A correlation in the Ising antiferromagnet on the bilayer triangular lattice

The infinite bilayer triangular lattice has sites A and B in each cell (x,y). The bonds are A–A(1,0), A–A(0,1), A–A(1,−1), A–B, B–B(1,0), B–B(0,1), B–B(1,−1) and their translates, where a bare letter means cell 0. Each site has a spin + or −, and δᵢⱼ is 1 for equal spins and 0 otherwise. The Boltzmann weight has a factor (3/4)^δᵢⱼ for each bond. Up to a shift of the energy's zero, that is H = −ΣJσᵢσⱼ with βJ = −0.144. Bound ⟨δᵢⱼ⟩ on sites A and A(1,0), averaged over the lattice's symmetries, in any periodic Gibbs state.

Bounds are rounded outwards (lower ones down, upper ones up), and the gaps between them come from the printed numbers.

Averaging over lattice symmetries and reversing all spins keeps a state Gibbs. In a Gibbs state any finite set of free sites has Boltzmann probabilities given its boundary (the Dobrushin–Lanford–Ruelle equations), but the boundary's distribution is unknown. So any quantity's average lies between its least and greatest conditional mean, and terms that average to zero by symmetry may be added to it first. The tables give these conditional means, with one boundary state for each distinct row of means, and in each ⟨X⟩ is the wanted average.

Let site 0 = A be free, with the boundary 1 = A(1,0), 2 = A(−1,0), 3 = A(0,1), 4 = A(0,−1), 5 = A(1,−1), 6 = A(−1,1), 7 = B. Take X = (δ₀₁ + δ₀₂ + δ₀₃ + δ₀₄ + δ₀₅ + δ₀₆)/6 and Y = (δ₁₃ + δ₁₅ + δ₂₄ + δ₂₆ + δ₃₆ + δ₄₅)/6. By symmetry ⟨X⟩ = ⟨Y⟩.
boundary | odds +:− | X | Y | X − (5/18)(X − Y)
+++++++ | 2187:16384 | 0.118 | 1 | 0.363
++++++− | 243:1024 | 0.192 | 1 | 0.416
+++++−+ | 243:1024 | 0.295 | 2/3 | 0.398
+++++−− | 27:64 | 199/546 | 2/3 | 0.448
++++−−+ | 27:64 | 118/273 | 1/3 | 0.405
++++−−− | 3:4 | 10/21 | 1/3 | 0.437
+++−−++ | 27:64 | 118/273 | 2/3 | 0.497
+++−−+− | 3:4 | 10/21 | 2/3 | 0.529
+++−−−+ | 3:4 | 1/2 | 1/3 | 0.454
+−+−+−+ | 3:4 | 1/2 | 2/3 | 0.546
+−−+−++ | 3:4 | 1/2 | 0 | 13/36
X − (5/18)(X − Y) is least at +−−+−++, so ⟨X⟩ ≥ 13/36. X is greatest at +++−−−+, +−+−+−+ and +−−+−++, so ⟨X⟩ ≤ 1/2.

Using every such identity gives a linear program for the boundary states' probabilities. Each row below adds one set of free sites, which replaces any that it contains. Gaps are relative to |⟨δᵢⱼ⟩ − 1/2|, the distance from random states, which is 0.0570 at the last row's midpoint.
region added | unknowns | ⟨δᵢⱼ⟩ ≥ | ⟨δᵢⱼ⟩ ≤ | gap | time
each single site | 13 | 0.361 | 0.500 | 244% | 0.02 s
A, A(0,1) | 160 | 0.422 | 0.463 | 72% | 0.08 s
A, B | 295 | 0.423 | 0.463 | 70% | 0.2 s
A, A(1,0), A(0,1) | 511 | 0.427 | 0.463 | 63% | 0.5 s
A, A(0,1), A(0,2) | 1,631 | 0.431 | 0.455 | 42% | 5 s

In row 2, the range is [0.301, 0.685] from one region and its own symmetries alone, the same with identities between single sites and [0.420, 0.464] with those between pairs. The largest shifts, in total variation, that each neighbour alone can cause in a site's distribution sum to as much as 7×1/7 = 1.00, so Dobrushin's criterion does not apply. With the weight (3/4)^(δᵢⱼ) changed to w^(δᵢⱼ), row 2 gives [0.343, 0.445] at w = 2/5, [0.378, 0.453] at w = 3/5, [0.450, 0.472] at w = 5/6 and [0.474, 0.482] at w = 10/11.